Two electrons and a fixed charge of −1 in a cavity of radius 2, lowest ³S state: a lower bound from the local energy, built term by term

Electrons 1 and 2 move around a fixed centre of charge −1. Their distances from it are a and b, and from each other u, and ∇ acts on the coordinates of both. A hard wall confines them to a ≤ 2 and b ≤ 2. E is the lowest level with orbital angular momentum 0 whose spatial wave function is antisymmetric in 1 and 2. In atomic units
  H = −∇²/2 + V, with V = 1/a + 1/b + 1/u.
A large variational calculation gives E ≈ 9.50813 (computed). The task is to prove a lower bound without a basis set.

Use Hylleraas's coordinates s = a + b, t = a − b and u. Let p = ab, and let c = (a² + b² − u²)/(2ab) be the cosine of the angle at the centre. So V = 1/u + s/p, and the configurations are |t| ≤ u ≤ s, with a ≤ 2 and b ≤ 2. The lowest state is unique and has no nodes beyond those that its symmetry forces, so it is χ times a function of s, t and u that is even in t, where χ = st. As ∇²χ = 0, ∇²(χf) = χΔf, where Δf = ∇²f + 2∇χ·∇f/χ. Then
  |∇s|² = 2, |∇t|² = 2, |∇u|² = 2, ∇s·∇t = 0, ∇s·∇u = s(1 − c)/u, ∇t·∇u = t(1 + c)/u, Δs = 4/s + 2s/p, Δt = 4/t − 2t/p, Δu = 8/u.

The local energy of φ = χ exp(−S) is
  W = Hφ/φ = V + ΔS/2 − |∇S|²/2.
For any state ψ of this form, integration by parts gives ⟨ψ|H − W|ψ⟩ = ∫|∇ψ − ψ∇φ/φ|²/2 ≥ 0, so E ≥ inf W (Barta's inequality). Here S must be finite inside the region. It may have cusps, but no kink across a surface, which would add a delta function to W. W is concave in the coefficients of S, so optimizing them is a convex problem with one constraint for each configuration, and only a few constraints are active. Adding a multiple of f to S changes W at the rate Δf/2 − ∇S·∇f. It can raise the best bound by at most its coefficient times the sum of these rates, weighted by the active constraints' Lagrange multipliers. Limits are for ε → 0⁺. Where W diverges, the constraint is that its leading coefficient is not negative, and the rates are those of that coefficient. The rates use the printed coefficients. Multipliers and optimized values are only computed. The multipliers add up to 1, apart from those where W diverges, and negligible ones are left out. “Proved” means that W ≥ the bound, with its denominators cleared, was verified rigorously for all configurations by Bernstein subdivision. Proved bounds are rounded down, and the gaps and their percentages come from the bounds and E as printed.

Start with S = αs + βu + γ(ln(4 − a²) + ln(4 − b²)), for which
  W = 2α/s + (4β + 1)/u − β² + (α + 1)s/p − 3γ/(4 − a²) − 2γa/(s(4 − a²)) − 2γa/(t(4 − a²)) − 2γa²/(4 − a²)² − 3γ/(4 − b²) − 2γb/(s(4 − b²)) + 2γb/(t(4 − b²)) − 2γb²/(4 − b²)² − (α − γa/(4 − a²) − γb/(4 − b²))² − (γb/(4 − b²) − γa/(4 − a²))² − βs(1 − c)(α − γa/(4 − a²) − γb/(4 − b²))/u − βt(1 + c)(γb/(4 − b²) − γa/(4 − a²))/u.
With γ = −1, β = −0.1 and α = 0.7, E ≥ 6.8 is proved, which leaves a gap of 2.7 to the computed E.
At the optimum, the active constraints are:
  (1) s = 2.22, t = 0, u = 1.84 (112° apart as seen from the centre): multiplier 1
  (2) s = 2, t = 2 − ε, u = 2 (electron 2 at the centre, electron 1 at the wall, in line on opposite sides of the centre): ε²W → −2γ² − 2γ, multiplier 1.4

Each new term comes from a scan of simple ones, with constants sized from the variational wave function. Every candidate in turn is added, with all the coefficients roughly optimized, and one is picked by how much of the gap it closes, with a penalty for a long Δf. The other candidates shown are sampled afterwards, favouring those that gain, but leaving out any that beat it or nearly tie. Pairs of the candidates shown are tried too, though some may be skipped. A pair is kept only if it looks clearly better than those tried that include the term picked and have no tiny coefficient. The search also tries dropping a term that it added earlier, or changing any constant in it. These tries are reported only when they are adopted.

Round 1. About 90 candidates are tried for a term δf, including these:
  f = u²/(2 + s²), Δf = 20/(2 + s²) − 8s²(1 − c)/(2 + s²)² − 12u²/(2 + s²)² − 4s²u²/(p(2 + s²)²) + 16s²u²/(2 + s²)³.
  f = a³ + b³, Δf = 3(7s² + t²)/s.
  f = t²/(2 + t²), Δf = 12/(2 + t²) − 4t²/(p(2 + t²)) − 28t²/(2 + t²)² + 4t⁴/(p(2 + t²)²) + 16t⁴/(2 + t²)³.
  f = t²/(s + u), Δf = 12/(s + u) − 4t²/(p(s + u)) − 4t²/(s(s + u)²) − 4t²(3 + c)/(u(s + u)²) − 2st²/(p(s + u)²) + 4st²(1 − c)/(u(s + u)³) + 8t²/(s + u)³.
  f = ln(1 + u²), Δf = 20/(1 + u²) − 8u²/(1 + u²)².
  f = ln(3 + a) + ln(3 + b), Δf = 2/(a(3 + a)) + 2/(s(3 + a)) + 2/(t(3 + a)) − 1/(3 + a)² + 2/(b(3 + b)) + 2/(s(3 + b)) − 2/(t(3 + b)) − 1/(3 + b)².
One more from the sample is left out, because its weighted sum of rates is unreliable.
With all the coefficients optimized again:
  f | rates at (1), (2) | weighted sum | best δ | bound
  u²/(2 + s²) | −0.034, 0 | −0.034 | no gain (meaning under about 1% of what is left to gain)
  a³ + b³ | 13, 0 | 13 | 0.17 | 8.84
  t²/(2 + t²) | 3, 0 | 3 | 0.79 | 8.09
  t²/(s + u) | 1.5, 0 | 1.5 | 1.0 | 8.28
  ln(1 + u²) | −0.35, 0 | −0.35 | −0.20 | 6.94
  ln(3 + a) + ln(3 + b) | −0.15, 0 | −0.15 | −17 | 8.74
Keep a³ + b³, so that S = αs + βu + γ(ln(4 − a²) + ln(4 − b²)) + δ(a³ + b³).
With δ = 0.17, γ = −0.94, β = −0.14 and α = 0.17, E ≥ 8.83 is proved, which leaves a gap of 0.68.
At the optimum, the active constraints are:
  (1) s = 1.7, t = 0, u = 1.5 (124° apart as seen from the centre): multiplier 0.67
  (2) s = 2.44, t = 1.12, u = 1.58 (62° apart as seen from the centre): multiplier 0.33

Round 2. About 90 candidates are tried for a term ηf, including these:
  f = s²u, Δf = 4s²(3 − c)/u + 12u + 4s²u/p.
  f = t⁴/(5 + s)⁴, Δf = 40t²/(5 + s)⁴ − 8t⁴/(p(5 + s)⁴) − 16t⁴/(s(5 + s)⁵) − 8st⁴/(p(5 + s)⁵) + 40t⁴/(5 + s)⁶.
  f = t²u, Δf = 4t²(3 + c)/u + 12u − 4t²u/p.
  f = (s² + t²)², Δf = 96(s² + t²).
  f = ln(1 + a) + ln(1 + b), Δf = 2/(a(1 + a)) + 2/(s(1 + a)) + 2/(t(1 + a)) − 1/(1 + a)² + 2/(b(1 + b)) + 2/(s(1 + b)) − 2/(t(1 + b)) − 1/(1 + b)².
  f = u²/(5 + s)³, Δf = 20/(5 + s)³ − 12s(1 − c)/(5 + s)⁴ − 12u²/(s(5 + s)⁴) − 6su²/(p(5 + s)⁴) + 24u²/(5 + s)⁵.
One more from the sample is left out, because its weighted sum of rates is unreliable.
With all the coefficients optimized again:
  f | rates at (1), (2) | weighted sum | best η | bound
  s²u | 21, −35 | 2.5 | 0.0042 | 8.85
  t⁴/(5 + s)⁴ | 0, −0.0014 | −0.00046 | −66 | 8.85
  t²u | 9, −12 | 2.1 | no gain
  (s² + t²)² | 103, −266 | −19 | −0.0057 | 8.90
  ln(1 + a) + ln(1 + b) | 0.35, −1.5 | −0.26 | −1.9 | 9.26
  u²/(5 + s)³ | 0.0063, −0.0069 | 0.0019 | 6.1 | 8.85
Keep ln(1 + a) + ln(1 + b), so that S = αs + βu + γ(ln(4 − a²) + ln(4 − b²)) + δ(a³ + b³) + η(ln(1 + a) + ln(1 + b)).
With η = −1.9, δ = 0.116, γ = −0.999, β = −0.16 and α = 1.18, E ≥ 9.24 is proved, which leaves a gap of 0.27.
At the optimum, the active constraints are:
  (1) s = 1.93, t = 0, u = 1.46 (98° apart as seen from the centre): multiplier 0.53991
  (2) s = 2.31, t = 1.13, u = 1.73 (81° apart as seen from the centre): multiplier 0.46
  (3) s = 2.181, t = 1.8, u = 2.1 (123° apart as seen from the centre): multiplier 0.00009
  (4) s = ε, t = 0, u = ε (both at the centre, in line on opposite sides of the centre): εW → 6α + 4β + 6η + 5, multiplier 0.059

Round 3. About 80 candidates are tried for a term ζf, including these:
  f = ln(0.5 + s), Δf = 4/(s(0.5 + s)) + 2s/(p(0.5 + s)) − 2/(0.5 + s)².
  f = t²/(0.5 + t²), Δf = 12/(0.5 + t²) − 4t²/(p(0.5 + t²)) − 28t²/(0.5 + t²)² + 4t⁴/(p(0.5 + t²)²) + 16t⁴/(0.5 + t²)³.
  f = u³/(0.5 + s)³, Δf = 36u/(0.5 + s)³ − 18su(1 − c)/(0.5 + s)⁴ − 12u³/(s(0.5 + s)⁴) − 6su³/(p(0.5 + s)⁴) + 24u³/(0.5 + s)⁵.
  f = u²/s, Δf = 4(4 + c)/s − 2u²/(sp).
  f = u/(2 + s)², Δf = 8/(u(2 + s)²) − 4s(1 − c)/(u(2 + s)³) − 8u/(s(2 + s)³) − 4su/(p(2 + s)³) + 12u/(2 + s)⁴.
  f = ln(2 + s²), Δf = 12/(2 + s²) + 4s²/(p(2 + s²)) − 8s²/(2 + s²)².
With all the coefficients optimized again:
  f | rates at (1), (2), (3), (4) | weighted sum | best ζ | bound
  ln(0.5 + s) | 0.25, −0.81, −37, 12 | 0.47 | 0.15 | 9.299
  t²/(0.5 + t²) | 12, −1.9, −14, 0 | 5.6 | 0.0057 | 9.268
  u³/(0.5 + s)³ | 0.52, 0.012, −18, 0 | 0.28 | 0.033 | 9.262
  u²/s | 1.8, −1.3, −110, 2 | 0.48 | 0.021 | 9.264
  u/(2 + s)² | 0.022, −0.022, −0.23, 1 | 0.061 | 1.2 | 9.302
  ln(2 + s²) | 0.58, −1.3, −64, 0 | −0.29 | −0.66 | 9.358
Keep ln(2 + s²), so that S = αs + βu + γ(ln(4 − a²) + ln(4 − b²)) + δ(a³ + b³) + η(ln(1 + a) + ln(1 + b)) + ζ ln(2 + s²).
With ζ = −0.7, η = −2.47, δ = 0.098, γ = −1, β = −0.15 and α = 1.97, E ≥ 9.352 is proved, which leaves a gap of 0.16.
At the optimum, the active constraints are:
  (1) s = 2.36, t = 0.86, u = 1.63 (78° apart as seen from the centre): multiplier 0.81
  (2) s = 1.22, t = 0, u = 1.22 (in line on opposite sides of the centre): multiplier 0.19
  (3) s = 2, t = 2 − ε, u = 2 (electron 2 at the centre, electron 1 at the wall, in line on opposite sides of the centre): ε²W → −2γ² − 2γ, multiplier 0.57
  (4) s = 1.4 + ε, t = 1.4, u = 1.4 (electron 2 at the centre, in line on the same side of the centre): εW → 2α + 140ζ/99 + 2η + 2, multiplier 0.12

Round 4. About 80 candidates are tried for a term κf, including these:
  f = s², Δf = 12 + 4s²/p.
  f = s²/(5 + s), Δf = 12/(5 + s) + 4s²/(p(5 + s)) − 12s/(5 + s)² − 2s³/(p(5 + s)²) + 4s²/(5 + s)³.
  f = ln(10 + s + u), Δf = 4/(s(10 + s + u)) + 8/(u(10 + s + u)) + 2s/(p(10 + s + u)) − 4/(10 + s + u)² − 2s(1 − c)/(u(10 + s + u)²).
  f = ln(10 + s²), Δf = 12/(10 + s²) + 4s²/(p(10 + s²)) − 8s²/(10 + s²)².
  f = ln(10 + u²), Δf = 20/(10 + u²) − 8u²/(10 + u²)².
  f = t²u.
  f = ln(0.2 + s − u), Δf = 4/(s(0.2 + s − u)) − 8/(u(0.2 + s − u)) + 2s/(p(0.2 + s − u)) − 4/(0.2 + s − u)² + 2s(1 − c)/(u(0.2 + s − u)²).
With all the coefficients optimized again:
  f | rates at (1), (2), (3), (4) | weighted sum | best κ | bound
  s² | −4.54, 12.8, 0, 5.6 | −0.57 | −0.056 | 9.365
  s²/(5 + s) | −0.62, 1.8, 0, 0.78 | −0.067 | −1.0 | 9.372
  ln(10 + s + u) | −0.164, 0.555, 0, 0.156 | −0.0087 | −1.3 | 9.361
  ln(10 + s²) | −0.384, 1.07, 0, 0.468 | −0.052 | −2.0 | 9.382
  ln(10 + u²) | −0.083, 0.72, 0, 0 | 0.070 | 0.27 | 9.374
  t²u | 0.48, 7.3, 0, −7.8 | 0.84 | 0.0033 | 9.361
  ln(0.2 + s − u) | −1.7, 8.2, 0, 10 | 1.4 | 0.0078 | 9.364
Keep ln(10 + s²), so that S = αs + βu + γ(ln(4 − a²) + ln(4 − b²)) + δ(a³ + b³) + η(ln(1 + a) + ln(1 + b)) + ζ ln(2 + s²) + κ ln(10 + s²).
With κ = −2, ζ = −1.6, η = −2.55, δ = 0.097, γ = −1, β = −0.16 and α = 3.195, E ≥ 9.379 is proved, which leaves a gap of 0.13.
At the optimum, the active constraints are:
  (1) s = 2.42, t = 0.9, u = 1.52 (66° apart as seen from the centre): multiplier 0.64
  (2) s = 1.6, t = 0, u = 1.54 (149° apart as seen from the centre): multiplier 0.36
  (3) s = 2, t = 2 − ε, u = 2 (electron 2 at the centre, electron 1 at the wall, in line on opposite sides of the centre): ε²W → −2γ² − 2γ, multiplier 0.44
  (4) s = 1.8 + ε, t = 1.8, u = 1.8 (electron 2 at the centre, in line on the same side of the centre): εW → 2α + 180ζ/131 + 2η + 180κ/331 + 2, multiplier 0.18

Round 5. About 70 candidates are tried for a term νf, including these:
  f = (s² + t²)².
  f = s²u.
  f = st², Δf = 12s + 4t²/s − 2st²/p.
  f = t²u/(5 + s)³, Δf = 4t²(3 + c)/(u(5 + s)³) + 12u/(5 + s)³ − 4t²u/(p(5 + s)³) + 6st²(c − 1)/(u(5 + s)⁴) − 12t²u/(s(5 + s)⁴) − 6st²u/(p(5 + s)⁴) + 24t²u/(5 + s)⁵.
With all the coefficients optimized again:
  f | rates at (1), (2), (3), (4) | weighted sum | best ν | bound
  (s² + t²)² | −61.8, 101, 0, 0 | −3.2 | no gain
  s²u | −11, 25, 0, 13 | 4.3 | 0.0095 | 9.401
  st² | −4.2, 9.6, 0, −6.5 | −0.40 | −0.068 | 9.407
  t²u/(5 + s)³ | 0.00051, 0.032, 0, −0.058 | 0.0014 | no gain
Keep st², so that S = αs + βu + γ(ln(4 − a²) + ln(4 − b²)) + δ(a³ + b³) + η(ln(1 + a) + ln(1 + b)) + ζ ln(2 + s²) + κ ln(10 + s²) + νst².
With ν = −0.07, κ = −2.7, ζ = 0.35, η = −2.56, δ = 0.188, γ = −1, β = −0.15 and α = 1.83, E ≥ 9.402 is proved, which leaves a gap of 0.11.
At the optimum, the active constraints are:
  (1) s = 1.74, t = 0, u = 1.53 (123° apart as seen from the centre): multiplier 0.51
  (2) s = 2.49, t = 0.93, u = 1.53 (63° apart as seen from the centre): multiplier 0.49
  (3) s = 2, t = 2 − ε, u = 2 (electron 2 at the centre, electron 1 at the wall, in line on opposite sides of the centre): ε²W → −2γ² − 2γ, multiplier 0.28
  (4) s = 1.8 + ε, t = 1.8, u = 1.8 (electron 2 at the centre, in line on the same side of the centre): εW → 2α + 180ζ/131 + 2η + 180κ/331 − 6.48ν + 2, multiplier 0.21
  (5) s = ε, t = 0, u = ε (both at the centre, in line on opposite sides of the centre): εW → 6α + 4β + 6η + 5, multiplier 0.0021

Round 6. The term ln(2 + s²) now adds little, as the others alone can reach 9.404.
Drop it, so that S = αs + βu + γ(ln(4 − a²) + ln(4 − b²)) + δ(a³ + b³) + η(ln(1 + a) + ln(1 + b)) + κ ln(10 + s²) + νst².
With ν = −0.06, κ = −2.8, η = −2.56, δ = 0.176, γ = −1, β = −0.16 and α = 2.13, E ≥ 9.4 is proved, which leaves a gap of 0.11.
At the optimum, the active constraints are:
  (1) s = 2.48, t = 0.91, u = 1.52 (64° apart as seen from the centre): multiplier 0.54
  (2) s = 1.7, t = 0, u = 1.55 (132° apart as seen from the centre): multiplier 0.46
  (3) s = 2, t = 2 − ε, u = 2 (electron 2 at the centre, electron 1 at the wall, in line on opposite sides of the centre): ε²W → −2γ² − 2γ, multiplier 0.34
  (4) s = 1.8 + ε, t = 1.8, u = 1.8 (electron 2 at the centre, in line on the same side of the centre): εW → 2α + 2η + 180κ/331 − 6.48ν + 2, multiplier 0.2

Round 7. About 70 candidates are tried for a term ζf, including these:
  f = su²/(5 + s² + t²).
  f = u²/(0.5 + s)³, Δf = 20/(0.5 + s)³ − 12s(1 − c)/(0.5 + s)⁴ − 12u²/(s(0.5 + s)⁴) − 6su²/(p(0.5 + s)⁴) + 24u²/(0.5 + s)⁵.
  f = ln(0.2 + s − u).
  f = ln(2 + u), Δf = 8/(u(2 + u)) − 2/(2 + u)².
  f = u²/(2 + u), Δf = 20/(2 + u) − 16u/(2 + u)² + 4u²/(2 + u)³.
With all the coefficients optimized again:
  f | rates at (1), (2), (3), (4) | weighted sum | best ζ | bound
  su²/(5 + s² + t²) | −0.33, 1.0, 0, 0.56 | 0.39 | 0.087 | 9.436
  u²/(0.5 + s)³ | 0.19, −0.23, 0, −0.69 | −0.14 | −0.19 | 9.415
  ln(0.2 + s − u) | −2.1, 0.73, 0, 10 | 1.2 | 0.0092 | 9.410
  ln(2 + u) | −0.39, 0.27, 0, 0 | −0.086 | −0.31 | 9.425
  u²/(2 + u) | −0.55, 1.0, 0, 0 | 0.16 | 0.15 | 9.425
Keep su²/(5 + s² + t²), so that S = αs + βu + γ(ln(4 − a²) + ln(4 − b²)) + δ(a³ + b³) + η(ln(1 + a) + ln(1 + b)) + κ ln(10 + s²) + νst² + ζsu²/(5 + s² + t²).
With ζ = 0.087, ν = −0.055, κ = −2.3, η = −2.58, δ = 0.17, γ = −1, β = −0.209 and α = 2.0045, E ≥ 9.432 is proved, which leaves a gap of 0.076.
At the optimum, the active constraints are:
  (1) s = 1.72, t = 0, u = 1.27 (95° apart as seen from the centre): multiplier 0.47
  (2) s = 2.44, t = 1, u = 2.05 (107° apart as seen from the centre): multiplier 0.32
  (3) s = 2.45, t = 0.98, u = 2.45 (in line on opposite sides of the centre): multiplier 0.12
  (4) s = 2.68, t = 0, u = 0.85 (37° apart as seen from the centre): multiplier 0.09
  (5) s = 2, t = 2 − ε, u = 2 (electron 2 at the centre, electron 1 at the wall, in line on opposite sides of the centre): ε²W → −2γ² − 2γ, multiplier 0.29
  (6) s = 1.7 + ε, t = 1.7, u = 1.7 (electron 2 at the centre, in line on the same side of the centre): εW → 2α + 289ζ/539 + 2η + 680κ/1289 − 5.78ν + 2, multiplier 0.2

Round 8. About 35 candidates are tried for a term τf, including these:
  f = u²/(5 + u), Δf = 20/(5 + u) − 16u/(5 + u)² + 4u²/(5 + u)³.
  f = t²u/(0.5 + s)², Δf = 4t²(3 + c)/(u(0.5 + s)²) + 12u/(0.5 + s)² − 4t²u/(p(0.5 + s)²) + 4st²(c − 1)/(u(0.5 + s)³) − 8t²u/(s(0.5 + s)³) − 4st²u/(p(0.5 + s)³) + 12t²u/(0.5 + s)⁴.
  f = ln(0.2 + s − u).
  f = ln(2 + t²), Δf = 12/(2 + t²) − 4t²/(p(2 + t²)) − 8t²/(2 + t²)².
  f = u²/(10 + s²), Δf = 20/(10 + s²) − 8s²(1 − c)/(10 + s²)² − 12u²/(10 + s²)² − 4s²u²/(p(10 + s²)²) + 16s²u²/(10 + s²)³.
  f = t²/(5 + u), Δf = 12/(5 + u) − 4t²/(p(5 + u)) − 4t²(3 + c)/(u(5 + u)²) + 4t²/(5 + u)³.
  f = u/(0.5 + s)², Δf = 8/(u(0.5 + s)²) − 4s(1 − c)/(u(0.5 + s)³) − 8u/(s(0.5 + s)³) − 4su/(p(0.5 + s)³) + 12u/(0.5 + s)⁴.
With all the coefficients optimized again:
  f | rates at (1), (2), (3), (4), (5), (6) | weighted sum | best τ | bound
  u²/(5 + u) | 0.97, −1.2, −1.9, 1.2, 0, 0 | −0.048 | −0.12 | 9.438
  t²u/(0.5 + s)² | 1.5, −0.68, −0.86, 0.50, 0, −4.2 | −0.41 | −0.042 | 9.443
  ln(0.2 + s − u) | −1.6, −0.97, 5.6, −3.2, 0, 10 | 1.3 | 0.0064 | 9.439
  ln(2 + t²) | 3, −1.7, −1.6, 3, 0, −1.4 | 0.66 | 0.029 | 9.449
  u²/(10 + s²) | 0.43, −0.48, −0.86, 0.49, 0, −0.12 | −0.035 | no gain
  t²/(5 + u) | 0.96, −0.49, −0.39, 1.0, 0, −1.0 | 0.14 | 0.22 | 9.458
  u/(0.5 + s)² | 0.0340, 0.135, 0.0982, 0.486, 0, −0.639 | −0.013 | no gain
Keep t²/(5 + u), so that S = αs + βu + γ(ln(4 − a²) + ln(4 − b²)) + δ(a³ + b³) + η(ln(1 + a) + ln(1 + b)) + κ ln(10 + s²) + νst² + ζsu²/(5 + s² + t²) + τt²/(5 + u).
With τ = 0.22, ζ = 0.105, ν = −0.07, κ = −2.2, η = −2.38, δ = 0.1794, γ = −1, β = −0.223 and α = 1.842, E ≥ 9.457 is proved, which leaves a gap of 0.051.

In all, S = 1.842s − 0.223u − (ln(4 − a²) + ln(4 − b²)) + 0.1794(a³ + b³) − 2.38(ln(1 + a) + ln(1 + b)) − 2.2 ln(10 + s²) − 0.07st² + 0.105su²/(5 + s² + t²) + 0.22t²/(5 + u)
gives E ≥ 9.457. The gap is 1.9% of the first one. Optimized, all the terms give 9.458, and leaving out one that was added earlier would give:
  without a³ + b³: 9.03
  without ln(1 + a) + ln(1 + b): 9.25
  without ln(10 + s²): 9.389
  without st²: 9.309
  without su²/(5 + s² + t²): 9.410